Cutting a C₂₁H₁₅ anion with four hexagons into fragments: lower bounds in the Hubbard model

The neutral parent is C₂₁H₁₅, with the SMILES [CH]1C=Cc2cccc3cc(C=Cc4ccccc4)cc1c23. Its 21 carbons, numbered in that order, have one π orbital each, and the 24 bonds are 1–2–…–18, 19–20–21, 1–20, 4–21, 8–21, 10–19 and 13–18. The Hamiltonian is H = −t Σ hᵢⱼ + U Σ nᵢ↑nᵢ↓, where hᵢⱼ = Σσ (c†ᵢσ cⱼσ + h.c.) hops along a bond. Here t = 1 and U = 2, so energies are in units of t.

We bound E₀, the lowest energy of this finite lattice model with 22 π electrons, using interacting pieces of at most six atoms.

Bounds are rounded outwards (lower ones down, upper ones up, after a tiny safety margin that can shift even round values), unless marked “about”. Gaps and percentages come from the printed numbers.

From above, the best determinant found gives −17.135 and a matrix-product state of bond dimension 300 gives E₀ ≤ −18.461, with a hopping energy of −27.4. For a lower bound, put xᵢ = nᵢ − 1 and qᵢ = xᵢ²/2. Since Σxᵢ = 1, the on-site terms equal 2Σqᵢ + 1, and any multiple μ(Σxᵢ − 1) can be subtracted. If H is cut into pieces, E₀ is at least the sum of their lowest eigenvalues, each taken over all electron numbers N and spins S (Anderson's bound).

Start with the bonds. Each term is shared equally among those of the 24 pieces that contain it. Here μ = 2.4, which leaves a constant of 3.4. Like pieces share a row.

piece | how many | N, S | energy ≥
−h₁₂ + q₁ + q₂ − 1.2(x₁ + x₂) | 9 | 3, 1/2 | −1.701
−h₁,₂₀ + q₁ + (2/3)q₂₀ − 1.2x₁ − 0.8x₂₀ | 12 | 2, 0 | −1.653
−h₄,₂₁ + (2/3)(q₄ + q₂₁) − 0.8(x₄ + x₂₁) | 3 | 2, 0 | −1.695

So E₀ ≥ 3.4 − 9×1.701 − 12×1.653 − 3×1.695 = −36.830. The pieces' ground states disagree: ⟨q₁⟩ is 0.206 in {1, 20} but 0.250 in {1, 2} (the symmetry-averaged trial state has 0.190). Moving a little of a term to the piece where it contributes the higher energy raises the sum.

The next table tunes the shares, then adds a free-electron piece that spans the whole graph (its minimum is −Σ|one-electron levels|), and then lets overlapping pieces trade terms Sᵢ·Sⱼ, xᵢxⱼ and longer hops that cancel in the sum. Each entry has its own tuned μ. A linking piece is a bond that those rings miss, with its neighbours if that makes at most six.

pieces | how many | atoms in each | equal | tuned | free piece | trades | gap/hopping energy | seconds
bonds | 24 | 2 | −35.78 | −35.73 | −24.43 | −24.43 | 22% | 4.2
stars (an atom and its neighbours) | 21 | 3–4 | −22.87 | −21.18 | −21.04 | −20.79 | 8.5% | 8.0
connected triples | 33 | 3 | −24.93 | −23.96 | −21.93 | −21.62 | 12% | 9.1
hexagons with linking pieces | 7 | 4–6 | −21.90 | −21.07 | −20.26 | −19.84 | 5.0% | 17
connected sets of four | 51 | 4 | −25.09 | −20.81 | −20.72 | −19.93 | 5.4% | 33
bonds with all their neighbours | 24 | 4–6 | −22.91 | −20.57 | −20.49 | −19.43 | 3.5% | 32

For the bonds with all their neighbours, the three steps remove 53%, 2% and 24% of the equal shares' gap. Without the free piece, the tuned bonds do worse than simply dropping U, which gives about −28.70.

Here is a whole certificate on the hexagons with linking pieces, with the shares from the column “free piece” rounded. Here μ = 0.6, which leaves a constant of 1.6. Copies are images under the symmetries of H. A piece's slack is its mean in the symmetry-averaged trial state less its bound.

piece | copies | N, S | energy ≥ | slack
−0.95(h₁₂ + h₂₃) − 0.5(h₁,₂₀ + h₃₄) − 0.2(h₄,₂₁ + h₂₀,₂₁) + 2(q₁ + q₂ + q₃) + q₄ + 1.1q₂₀ + 0.65q₂₁ − 0.6(x₁ + x₂ + x₃) − 0.3(x₄ + x₂₀) − 0.2x₂₁ | 2 | 6, 0 | −2.662 | 0.270
−0.35(h₈₉ + h₁₉,₂₀) − 0.2(h₈,₂₁ + h₂₀,₂₁) − 0.3(h₉,₁₀ + h₁₀,₁₉) + 0.9(q₈ + q₂₀) + 1.45(q₉ + q₁₉) + 0.45q₁₀ + 0.7q₂₁ − 0.25(x₈ + x₁₀ + x₂₀) − 0.45(x₉ + x₁₉) − 0.15x₂₁ | 1 | 7, 1/2 | −1.194 | 0.335
−0.4(h₉,₁₀ + h₁₀,₁₉) − 0.6h₁₀,₁₁ − 0.3h₁₁,₁₂ + 0.55(q₉ + q₁₉) + 1.5q₁₀ + 1.4q₁₁ + 0.15q₁₂ − 0.1(x₉ + x₁₉) − 0.2x₁₀ − 0.3x₁₁ − 0.15x₁₂ | 1 | 5, 1/2 | −1.318 | 0.177
−0.05h₁₀,₁₁ − 0.2h₁₁,₁₂ − 0.1h₁₂,₁₃ + 0.05q₁₀ + 0.45(q₁₁ + q₁₂) − 0.05(x₁₀ + x₁₁ + x₁₂) | 1 | 4, 0 | −0.320 | 0.053
−0.25h₁₁,₁₂ − 0.7h₁₂,₁₃ − 0.5(h₁₃,₁₄ + h₁₃,₁₈) + 0.15q₁₁ + 1.4q₁₂ + 1.6q₁₃ + 0.2(q₁₄ + q₁₈) − 0.15(x₁₁ + x₁₃) − 0.3x₁₂ − 0.05(x₁₄ + x₁₈) | 1 | 6, 0 | −1.649 | 0.187
−0.4(h₁₃,₁₄ + h₁₃,₁₈) − 0.95(h₁₄,₁₅ + h₁₅,₁₆ + h₁₆,₁₇ + h₁₇,₁₈) + 0.4q₁₃ + 1.8(q₁₄ + q₁₈) + 2(q₁₅ + q₁₆ + q₁₇) − 0.4x₁₃ − 0.5(x₁₄ + x₁₈) − 0.55(x₁₅ + x₁₆ + x₁₇) | 1 | 6, 0 | −4.045 | 0.114
−0.05(h₁₂ + h₂₃ + h₅₆ + h₆₇ + h₁₄,₁₅ + h₁₅,₁₆ + h₁₆,₁₇ + h₁₇,₁₈) − 0.5(h₁,₂₀ + h₃₄ + h₄₅ + h₇₈) − 0.6(h₄,₂₁ + h₈,₂₁ + h₂₀,₂₁) − 0.65(h₈₉ + h₁₉,₂₀) − 0.3(h₉,₁₀ + h₁₀,₁₉) − 0.35h₁₀,₁₁ − 0.25h₁₁,₁₂ − 0.2h₁₂,₁₃ − 0.1(h₁₃,₁₄ + h₁₃,₁₈) − 0.05(x₈ + x₉ + x₁₃ + x₁₄ + x₁₅ + x₁₆ + x₁₇ + x₁₈ + x₁₉ + x₂₀ + x₂₁) − 0.1(x₁₀ + x₁₁ + x₁₂) | 1 | free | −8.060 | 0.442

So E₀ ≥ 1.6 − 2×2.662 − 1.194 − 1.318 − 0.320 − 1.649 − 4.045 − 8.060 = −20.310. The slacks of all copies add up to 1.848, which is this certificate's gap up to rounding, and 29% of that lies in the piece on {1, 2, 3, 4, 20, 21} and its image. The best entry in the table of all the cuts gives −19.43 ≤ E₀ ≤ −18.461.